Ising model on the two-sublattice honeycomb lattice, with J₁, J₂′, J₃ and J₄

The infinite two-sublattice honeycomb lattice consists of the integer points (x, y) with x − y ≡ 1 (type A) or 2 (type B) mod 3, with metric R² = x² + xy + y². Each site has a spin σ = ±1, and H = Σ J σᵢσⱼ, counting each pair once, with couplings labelled by symmetry class.

class | R² | example | pairs per site
1 | 1 | (1,0) to (0,1), A–B | 3/2
2′ | 3 | (2,0) to (0,1), B–B | 3/2
3 | 4 | (1,0) to (−1,0), A–B | 3/2
4 | 7 | (−2,0) to (0,1), A–B | 3

Bound the ground-state energy per site, E₀, for (J₁, J₂′, J₃, J₄) = (−4, −1, 1, 1), (−4, 1, 1, 1), (4, 2, 2, −1), (8, 2, −1, −1) and (−5, 1, 1, 1).

With spatial averages C = ⟨σᵢσⱼ⟩, the energy per site is E = (3/2)J₁C₁ + (3/2)J₂′C₂′ + (3/2)J₃C₃ + 3J₄C₄. An inequality that holds in every state of a small cluster can be averaged over all the cluster's symmetry images. That makes it a linear constraint on these moments in any configuration, periodic or not. Below, a, b, c, … are the values on a cluster's sites, in order, and brackets give the classes of their pairs. Each step adds a constraint that the last optimum violates, and minimizes E again. The steps were picked from a wider search, with the final certificate known.

For (−4, −1, 1, 1), E = −6C₁ − (3/2)C₂′ + (3/2)C₃ + 3C₄. Term by term, E ≥ −12 at the moments (C₁, C₂′, C₃, C₄) = (1, 1, −1, −1).
On the triangle a (−1,0), b (0,1), c (0,2) [bc in class 1; ab in 2′; ac in 4], ⟨(a−b+c)²⟩ = 3 − 2C₁ − 2C₂′ + 2C₄ ≥ 1, as the sum is odd, so L₁ = 1 − C₁ − C₂′ + C₄ ≥ 0. It was −2 at the last optimum; now linear programming gives E ≥ −9 at (1, −1, −1, −1).
On the triangle a (1,0), b (2,0), c (0,1) [ab, ac in 1; bc in 2′], (b+c−a)² ≥ 1 gives L₂ = 1 − 2C₁ + C₂′ ≥ 0. It was −2; now E ≥ −6 at (1, 1, −1, 1).
On (−1,0), (1,0), (0,1) [bc in 1; ac in 2′; ab in 3], (a+b−c)² ≥ 1 gives L₃ = 1 − C₁ − C₂′ + C₃ ≥ 0. It was −2, but (1/3, −1/3, −1, −1) still reaches −6.
On (0,−1), (2,0), (0,1) [bc in 2′; ac in 3; ab in 4], (a+b+c)² ≥ 1 gives L₄ = 1 + C₂′ + C₃ + C₄ ≥ 0. It was −4/3; now E ≥ −21/4 at (1/2, 0, −1/2, −1/2).
On a (1,−1), b (1,0), c (2,0), d (−1,1), e (0,2) [ab, bc in 1; bd, be, de in a further class 2, with R² = 3; ac in 2′; ad, ce in 3; ae, cd in 4], ⟨(2a−b+2c+2d+2e)²⟩ = 17 − 8C₁ + 8C₂′ + 16C₃ + 16C₄ ≥ 1, so L₅ = 2 − C₁ + C₂′ + 2C₃ + 2C₄ ≥ 0. It was −1/2; now E ≥ −66/13 at (7/13, 1/13, −5/13, −5/13).
On a (1,−1), b (1,0), c (2,0), d (−1,1), e (0,1), f (0,2) [ab, bc, be, de, ef in 1; bd, bf, df in 2; ac, ae, ce in 2′; ad, cf in 3; af, cd in 4], ⟨(2a−b+2c+2d−2e+2f)²⟩ = 21 − 20C₁ − 8C₂′ + 16C₃ + 16C₄ ≥ 1, so L₆ = 5 − 5C₁ − 2C₂′ + 4C₃ + 4C₄ ≥ 0. It was −12/13; now E ≥ −24/5 at (3/5, 1/5, −1/5, −1/5).
On (1,−3), (−2,0), (1,0) [all pairs in a further class 5, with R² = 9], (a+b+c)² ≥ 1 gives 1 + 3C₅ ≥ 0. On a (1,0), b (2,0), c (0,1), d (1,2), e (1,3) [ab, ac, de in 1; bc, bd, cd in 2′; ad in 3; be, ce in 4; ae in 5], ⟨(b+c+e−a−d)²⟩ = 5 − 6C₁ − 2C₂′ + 2C₃ + 4C₄ − 2C₅ ≥ 1, so 2 − 3C₁ − C₂′ + C₃ + 2C₄ − C₅ ≥ 0. Adding these two with weights 1 and 3 cancels C₅ and leaves L₇ = 7 − 9C₁ − 3C₂′ + 3C₃ + 6C₄ ≥ 0. It was −4/5; now E ≥ −9/2 at (2/3, 1/3, 0, 0).
The certificate is E + 9/2 = (3/4)L₁ + (3/4)L₂ + (3/8)L₃ + (3/8)L₇, in which no term is negative. From above, a search of periodic cells suggests σ = −1 only where x − y ≡ 1, 2, 4, 5 mod 12 (8-site cell). Per cell 2 of 12, 4 of 12, 6 of 12 and 12 of 24 pairs are antiparallel, which matches the optimum, so E₀ = −9/2.
Relative to the ordering energy (a uniformly random configuration’s energy minus this one’s), 9/2, the gap went 167%, 100%, 33%, 33%, 17%, 13%, 6.7%, 0, and dropping one constraint reopens it to 11% (L₁), 11% (L₂), 11% (L₃) or 6.7% (L₇). For general couplings the multipliers are (−3J₁ − 6J₂′ − 9J₃ − 6J₄)/4 on L₁, (−3J₁ − 3J₃ − 6J₄)/4 on L₂, (3J₃ − 3J₁ − 6J₂′ − 18J₄)/8 on L₃ and (J₁ + 2J₂′ + 3J₃ + 6J₄)/8 on L₇. Varying J₂′ alone, the proof holds for −5/2 ≤ J₂′ ≤ −1/2. Below −5/2 the structure is beaten by σ = +1 everywhere, with moments (1, 1, 1, 1). Above −1/2 it is beaten by σ = −1 only where 4x − y ≡ 1, 2, 5, 7, 10, 11, 16, 20 mod 24 (16-site cell), with moments (1/2, 0, −1/6, −1/3).

For (−4, 1, 1, 1), E = −6C₁ + (3/2)C₂′ + (3/2)C₃ + 3C₄. With L₁ to L₇, E ≥ −5 at (1/3, −1/3, 1/3, −1).
On (2,0), (0,1), (1,3) [ab in 2′; ac, bc in 4], (a+b+c)² ≥ 1 gives L₈ = 1 + C₂′ + 2C₄ ≥ 0. It was −4/3; now E ≥ −59/13 at (17/39, −5/39, −11/39, −17/39).
On a (1,−1), b (1,0), c (2,0), d (−1,1), e (0,1), f (0,2), add these lines, whose means follow the arrows:
  −(ab + bc + de + ef) → −4C₁
  2ac − (ae + ce) → 0, in class 2′
  2(ad + cf) → 4C₃
  2(af + cd) → 4C₄
  2df − (bd + bf) → 0, in class 2
Over 2⁶ states the least sum is −4, so L₉ = 1 − C₁ + C₃ + C₄ ≥ 0. It was −2/13; now E ≥ −22/5 at (7/15, −1/15, −1/15, −7/15).
On a (0,−1), b (1,−1), c (−1,0), d (1,0), e (2,0), f (−1,1), g (0,1), k (0,2), add:
  −(bd + de + fg + gk) − 2(ab + ac + cf) → −10C₁
  2bc − (bg + eg) → 0, in class 2′
  2ek → 2C₃
  2(ae + bk + ck + ef) → 8C₄
  2af − (df + dk) → 0, in class 2
Over 2⁸ states the least sum is −8, so L₁₀ = 4 − 5C₁ + C₃ + 4C₄ ≥ 0. It was −4/15; now E ≥ −30/7 at (3/7, −1/7, −1/7, −3/7).
The certificate is E + 30/7 = (39/28)L₂ + (3/28)L₈ + (15/14)L₉ + (3/7)L₁₀. Take σ = +1 only where 4x − y ≡ 1, 2, 5, 7, 10, 11 mod 21 (14-site √7×√7 cell). Per cell 6 of 21, 12 of 21, 12 of 21 and 30 of 42 pairs are antiparallel, which matches the optimum, so E₀ = −30/7.
Relative to the ordering energy, 30/7, the gap went 17%, 5.9%, 2.7%, 0, and dropping one constraint reopens it to 63% (L₂), 1.1% (L₈), 3.9% (L₉) or 2.7% (L₁₀). For general couplings the multipliers are (24J₂′ + 3J₃ − 9J₁ − 24J₄)/28 on L₂, (9J₁ + 18J₂′ − 3J₃ + 24J₄)/28 on L₈, (3J₁ + 6J₂′ + 27J₃ − 6J₄)/14 on L₉ and (6J₄ − 3J₁ − 6J₂′ − 6J₃)/14 on L₁₀. Varying J₃ alone, the proof holds for 4/9 ≤ J₃ ≤ 2. Above 2 the structure is beaten by σ = −1 only where x − y ≡ 1, 2 mod 6 (4-site cell), with moments (1/3, −1/3, −1, 1/3).

For (4, 2, 2, −1), E = 6C₁ + 3C₂′ + 3C₃ − 3C₄. With L₁ to L₁₀, E ≥ −15 at (−1, −1, −1, 1).
On the sites of L₃, (a+b+c)² ≥ 1 gives L₁₁ = 1 + C₁ + C₂′ + C₃ ≥ 0. It was −2; now E ≥ −9 at (−1, −1, 1, 1).
On the sites of L₈, (a+b−c)² ≥ 1 gives L₁₂ = 1 + C₂′ − 2C₄ ≥ 0. It was −2, but (−1, 1, −1, 1) still reaches −9.
On the sites of L₁, (b+c−a)² ≥ 1 gives L₁₃ = 1 + C₁ − C₂′ − C₄ ≥ 0. It was −2; now E ≥ −7 at (−1, −1/3, 1/3, 1/3).
On the sites of L₂, (a+b+c)² ≥ 1 gives L₁₄ = 1 + 2C₁ + C₂′ ≥ 0. It was −4/3; now E ≥ −6 at (−1/2, 0, −1/2, 1/2).
On a (1,0), b (2,0), c (−1,1), d (0,2), e (1,2) [ab, de in 1; ac, ad, cd in 2; be in 2′; ae, bd in 3; bc, ce in 4], ⟨(2a+2b−c+2d+2e)²⟩ = 17 + 16C₁ + 8C₂′ + 16C₃ − 8C₄ ≥ 1, so L₁₅ = 2 + 2C₁ + C₂′ + 2C₃ − C₄ ≥ 0. It was −1/2; now E ≥ −21/4 at (−1/2, 0, −1/4, 1/2).
On a (1,0), b (2,0), c (−1,1), d (0,1), e (0,2), f (1,2), add:
  2(ab + ef) + ad + de → 6C₁
  2bf + bd + df → 4C₂′
  2(af + be) → 4C₃
  −(bc + cf) → −2C₄
  2ae − (ac + ce) → 0, in class 2
Over 2⁶ states the least sum is −4, so L₁₆ = 2 + 3C₁ + 2C₂′ + 2C₃ − C₄ ≥ 0. It was −1/2; now E ≥ −9/2 at (−1/2, 0, 0, 1/2).
On a (1,0), b (2,0), c (0,1), d (3,1), e (0,2) [ab, ac, ce in 1; ae in 2; bc, bd in 2′; be in 3; ad, de in 4; cd in a further class 5′, with R² = 9], ⟨(a+b+c−d+e)²⟩ = 5 + 6C₁ + 2C₃ − 4C₄ + 2C₂ − 2C₅′ ≥ 1, so 2 + 3C₁ + C₃ − 2C₄ + C₂ − C₅′ ≥ 0. On a (1,−1), b (−1,0), c (1,0), d (2,0), e (0,2) [ac, cd in 1; ce in 2; ab, ad in 2′; bc, de in 3; ae, be in 4; bd in 5′], ⟨(a+b+c+d−e)²⟩ = 5 + 4C₁ + 4C₂′ − 4C₄ − 2C₂ + 2C₅′ ≥ 1, so 2 + 2C₁ + 2C₂′ − 2C₄ − C₂ + C₅′ ≥ 0. Adding these two cancels C₂ and C₅′ and leaves L₁₇ = 4 + 5C₁ + 2C₂′ + C₃ − 4C₄ ≥ 0. It was −1/2; now E ≥ −13/3 at (−5/9, 1/9, −1/9, 1/3).
The certificate is E + 13/3 = (1/3)L₁₃ + (4/3)L₁₆ + (1/3)L₁₇. Take σ = −1 only at (0,−1), (1,0), (2,0), (−1,1), (1,2), (0,4), with periods (3,−3), (3,3) (12-site cell). Per cell 14 of 18, 8 of 18, 10 of 18 and 12 of 36 pairs are antiparallel, which matches the optimum, so E₀ = −13/3.
Relative to the ordering energy, 13/3, the gap went 246%, 108%, 108%, 62%, 38%, 21%, 3.8%, 0, and dropping one constraint reopens it to 8.8% (L₁₃), 15% (L₁₆) or 3.8% (L₁₇). The simpler choice of σ = +1 on type A and σ = −1 on type B has moments (−1, 1, −1, −1), so the certificate's nonzero term is L₁₇ = 4, and it lies (1/3)·4 = 4/3 above the lower bound.

For (8, 2, −1, −1), E = 12C₁ + 3C₂′ − (3/2)C₃ − 3C₄. With L₁ to L₁₇, E ≥ −9 at (−1/2, 0, 1, 1/2).
On the sites of L₄, (b+c−a)² ≥ 1 gives L₁₈ = 1 + C₂′ − C₃ − C₄ ≥ 0. It was −1/2; now E ≥ −87/10 at (−3/5, 1/5, 1, 1/5).
On the sites of L₃, (b+c−a)² ≥ 1 gives L₁₉ = 1 + C₁ − C₂′ − C₃ ≥ 0. It was −4/5; now E ≥ −33/4 at (−1/2, 0, 1/2, 1/2).
On the sites of L₉, add:
  ab + bc + de + ef → 4C₁
  2ac − (ae + ce) → 0, in class 2′
  −2(ad + cf) → −4C₃
  −2(af + cd) → −4C₄
  2df − (bd + bf) → 0, in class 2
Over 2⁶ states the least sum is −4, so L₂₀ = 1 + C₁ − C₃ − C₄ ≥ 0. It was −1/2; now E ≥ −15/2 at (−3/5, 1/5, 1/5, 1/5).
On (1,−3), (−2,0), (1,0) [all pairs in class 5], (a+b+c)² ≥ 1 gives 1 + 3C₅ ≥ 0. On a (1,0), b (2,0), c (0,1), d (1,2), e (1,3) [ab, ac, de in 1; bc, bd, cd in 2′; ad in 3; be, ce in 4; ae in 5], ⟨(a+b+c−d−e)²⟩ = 5 + 6C₁ − 2C₂′ − 2C₃ − 4C₄ − 2C₅ ≥ 1, so 2 + 3C₁ − C₂′ − C₃ − 2C₄ − C₅ ≥ 0. Adding these two with weights 1 and 3 cancels C₅ and leaves L₂₁ = 7 + 9C₁ − 3C₂′ − 3C₃ − 6C₄ ≥ 0. It was −4/5; now E ≥ −131/18 at (−13/27, −1/27, 1/9, 11/27).
On the sites of L₁₀, add:
  2(ab + ac + cf) + bd + de + fg + gk → 10C₁
  2bc − (bg + eg) → 0, in class 2′
  −2ek → −2C₃
  −2(ae + bk + ck + ef) → −8C₄
  2af − (df + dk) → 0, in class 2
Over 2⁸ states the least sum is −8, so L₂₂ = 4 + 5C₁ − C₃ − 4C₄ ≥ 0. It was −4/27; now E ≥ −29/4 at (−1/2, 0, 1/6, 1/3).
The certificate is E + 29/4 = (63/16)L₁₄ + (3/8)L₂₀ + (5/16)L₂₁ + (3/16)L₂₂. Take σ = −1 only where 4x − y ≡ 1, 2, 4, 8, 10, 11, 17, 19 mod 24 (16-site cell). Per cell 18 of 24, 12 of 24, 10 of 24 and 16 of 48 pairs are antiparallel, which matches the optimum, so E₀ = −29/4.
Relative to the ordering energy, 29/4, the gap went 24%, 20%, 14%, 3.4%, 0.38%, 0, and dropping one constraint reopens it to 53% (L₁₄), 1.5% (L₂₀), 3.4% (L₂₁) or 0.38% (L₂₂). As C₄ = 1/3 + (1/2)L₁₄ + (1/6)L₂₁ − (1/2)L₂₂, any configuration within ε of E₀ has 1/3 − (8/3)ε ≤ C₄ ≤ 1/3 + (8/15)ε.

For (−5, 1, 1, 1), E = −(15/2)C₁ + (3/2)C₂′ + (3/2)C₃ + 3C₄. With L₁ to L₂₂, E ≥ −5 at (1/2, 0, −1/6, −1/3).
The certificate is E + 5 = (15/8)L₂ + (1/8)L₇ + (3/4)L₉ + (3/8)L₁₀. Take σ = −1 only where 4x − y ≡ 1, 2, 5, 7, 10, 11, 16, 20 mod 24 (16-site cell). Per cell 6 of 24, 12 of 24, 14 of 24 and 32 of 48 pairs are antiparallel, which matches the optimum, so E₀ = −5.
Relative to the ordering energy, 5, dropping one constraint reopens the gap to 50% (L₂), 2.0% (L₇), 2.7% (L₉) or 2.0% (L₁₀). As C₄ = −1/3 − (1/2)L₂ − (1/6)L₇ + (1/2)L₁₀, any configuration within ε of E₀ has −1/3 − (4/3)ε ≤ C₄ ≤ −1/3 + (4/3)ε.

The searches whose results were kept took 1 s.